Weighted clusters for the transverse-field Ising ferromagnet on the square lattice, h = 4

Spins 1/2 with Pauli matrices X, Y, Z sit on the infinite square lattice. Its 2D cell has one site (A), and A(1,0) is A shifted by (1,0) cells. Each cell's two bonds are equivalent, with J = −1: A–A(1,0), A–A(0,1).
H = Σ J ZᵢZⱼ − h Σ Xᵢ counts each bond once, with h = 4. Bound the ground-state energy per site, e.

Bounds are rounded outwards (lower ones down, upper ones up). Unless stated otherwise, gaps and percentages come from the printed numbers.

Let z be the mean of ⟨ZZ⟩ over the bonds and x that of ⟨X⟩ over the sites. Then e = −2z − 4x. A site's X term anticommutes with its half of its bonds, of norm 2. Their squares add, so e ≥ −√(4² + 2²) ≥ −4.4722.

Any state bounds e from above. These repeat a unit along the given cell vectors, perhaps with commuting or disjoint gates on top, so that interval arithmetic can evaluate them on the infinite lattice.
optimized unit | repeated by | e ≤
one unentangled spin | (1,0) (0,1) | −4 + 10⁻⁶
one spin with 2 commuting gates exp(−iθSᶻSᶻ), one a bond, in local axes | (1,0) (0,1) | −4.1204
one 16-site cluster | (4,0) (1,4) | −4.0981
one 16-site cluster joined by three 4-site gates | (4,0) (0,4) | −4.1296

For Anderson's cluster bound, spread one cell's total couplings, −2 for z and −4 for x, over the matching terms in a cluster, to make an operator W. Averaged over its symmetry copies, ⟨W⟩ = e in the ground state, so e ≥ λ for its lowest eigenvalue λ. The weights can be tuned, and other terms added with weights that cancel over equivalent places, since neither changes that average. These are six of 37 clusters tried with tuned weights, each the best trade-off of bound and simplicity in its size range, except IV, picked as a weaker contrast:
I, A with its four neighbours: A, A(1,0), A(−1,0), A(0,1), A(0,−1)
II, a square with two of its eight neighbours and one further site: A, A(1,0), A(1,1), A(0,1), A(−1,1), A(0,2), A(−1,2)
III, A with its four neighbours and four further sites: A, A(1,0), A(−1,0), A(0,1), A(0,−1), A(1,1), A(1,−1), A(−1,1), A(−1,−1)
IV, a bond with four of its six neighbours and four further sites: A, A(1,0), A(0,1), A(0,−1), A(1,1), A(1,−1), A(−1,1), A(−1,−1), A(2,1), A(2,−1)
V, A with its four neighbours and six further sites: A, A(−1,0), A(1,0), A(0,1), A(0,−1), A(−1,1), A(−1,−1), A(1,1), A(1,−1), A(0,2), A(0,−2)
VI, A with its four neighbours and eight further sites: A, A(1,0), A(−1,0), A(0,1), A(0,−1), A(1,1), A(1,−1), A(−1,1), A(−1,−1), A(2,0), A(−2,0), A(0,2), A(0,−2)

The table has certified lower bounds on e, with the number of free weights in brackets. The gap is from a row's best bound to the best trial state's energy, relative to that energy's magnitude, 4.1296.
cluster | sites | bonds | equal weights | tuned weights | added pair terms | added three-site terms | gap | seconds
I | 5 | 4 | −4.3257 | −4.1934 (1) | none free | none free | 1.5% | <0.1
II | 7 | 8 | −4.2378 | −4.1780 (3) | −4.1653 (11) | −4.1652 (37) | 0.86% | 0.4
III | 9 | 12 | −4.2058 | −4.1646 (3) | −4.1569 (11) | −4.1568 (47) | 0.66% | 0.7
IV | 10 | 11 | −4.2477 | −4.1818 (5) | −4.1661 (26) | −4.1656 (137) | 0.87% | 12
V | 11 | 14 | −4.2169 | −4.1544 (8) | −4.1418 (40) | not run | 0.30% | 2
VI | 13 | 16 | −4.2254 | −4.1479 (5) | −4.1407 (27) | not run | 0.27% | 10
On VI, tuned weights close 81% of the gap from −4.2254 and added pair terms 7.5%. The 9 sites of III beat the 10 of IV by 0.0088.

Number the sites of V from 1 to 11. Each row's terms share its weight evenly.
for | terms | equal weight | mean in a ground state of that W | tuned weight
z | 1–2, 1–3 | −2/7 | 0.265 | −0.55
z | 1–4, 1–5 | −2/7 | 0.270 | −0.75
z | 2–6, 2–7, 3–8, 3–9 | −4/7 | 0.235 | −0.14
z | 4–6, 4–8, 5–7, 5–9 | −4/7 | 0.239 | −0.38
z | 4–10, 5–11 | −2/7 | 0.209 | −0.18
x | 1 | −4/11 | 0.884 | −1.79
x | 2, 3 | −8/11 | 0.920 | −0.46
x | 4, 5 | −8/11 | 0.900 | −1.43
x | 6, 7, 8, 9 | −16/11 | 0.947 | −0.28
x | 10, 11 | −8/11 | 0.977 | −0.04
Equal weights let x be 0.884 on site 1 but 0.977 on the equivalent site 10. Tuning gives these two terms the weights −1.8 and −0.020, and both means become 0.947 in a mixture of the tuned W's lowest states. With these rounded weights, interval Cholesky factorization proves W ≥ −4.1544, so e ≥ −4.1544.

That optimum still tells apart operators that the lattice makes equivalent. Added terms equalize the sets (a), (b) and (c) in turn, each the best of up to four tried, using eight of the 32 further free weights.
set | added terms | mean just before its turn | weight
(a) | Z₁Z₈, Z₁Z₉, Z₁Z₆, Z₁Z₇ | 0.085 | −0.1
(a) | Z₂Z₄, Z₂Z₅, Z₃Z₄, Z₃Z₅ | 0.117 | 0.02
(a) | Z₆Z₁₀, Z₇Z₁₁, Z₈Z₁₀, Z₉Z₁₁ | 0.200 | 0.08
(b) | Z₁Z₁₀, Z₁Z₁₁ | 0.073 | −0.04
(b) | Z₂Z₃ | 0.167 | 0.04
(b) | Z₄Z₅ | 0.090 | −0.04
(b) | Z₆Z₇, Z₈Z₉ | 0.133 | 0
(b) | Z₆Z₈, Z₇Z₉ | 0.194 | 0.04
(c) | Y₂Y₈, Y₂Y₉, Y₃Y₆, Y₃Y₇ | −0.059 | −0.03
(c) | Y₂Y₁₀, Y₂Y₁₁, Y₃Y₁₀, Y₃Y₁₁ | −0.058 | −0.04
(c) | Y₄Y₉, Y₅Y₈, Y₅Y₆, Y₄Y₇ | −0.017 | 0.07
The ten earlier weights are now −0.47, −0.73, 0.02, −0.54, −0.28, −1.78, −0.05, −2.05, −0.08, −0.04. With this rounding, W ≥ −4.1443, so e ≥ −4.1443, a gain of 0.0101. With unrounded weights, the three steps bring 41%, 39% and 20% of the gain. The table's −4.1418 comes from a separate certificate, with all 40 free weights tuned to seven decimals.

The best lower bound is the table's entry for VI with added pair terms, whose certificate isn't printed. So −4.1407 ≤ e ≤ −4.1296, which is 0.1296 to 0.1407 below the unentangled state's −4. Quantum Monte Carlo on 900 sites at temperature 1/10 gives an uncertified −4.1350 ± 0.0008.
uncertified mean | optimum of cluster VI | best trial state | difference × coefficient in e
z | 0.1643 | 0.1348 | 0.0590
x | 0.9530 | 0.9650 | −0.0480
The last column adds up to 0.0110, which differs from cluster VI's gap of 0.0111 owing to rounding.

Retuning cluster V, without added terms, at other values of h gives these bounds, beside its uncertified means:
h | e ≥ | z | x
1 | −2.1260 | 0.94 | 0.25
2 | −2.5187 | 0.71 | 0.55
3 | −3.2399 | 0.33 | 0.86
5 | −5.1158 | 0.13 | 0.97
6 | −6.0932 | 0.10 | 0.98
8 | −8.0674 | 0.07 | 0.99
Used as a trial state at another h, the original ground state has energy e + (−x)(h − 4), which can't be below that row's bound. Since e ≤ −4.1296, h = 6 gives x ≤ (−6.0932 + 4.1296)/(−2) ≤ 0.982 and h = 3 gives x ≥ (−3.2399 + 4.1296)/1 ≥ 0.889.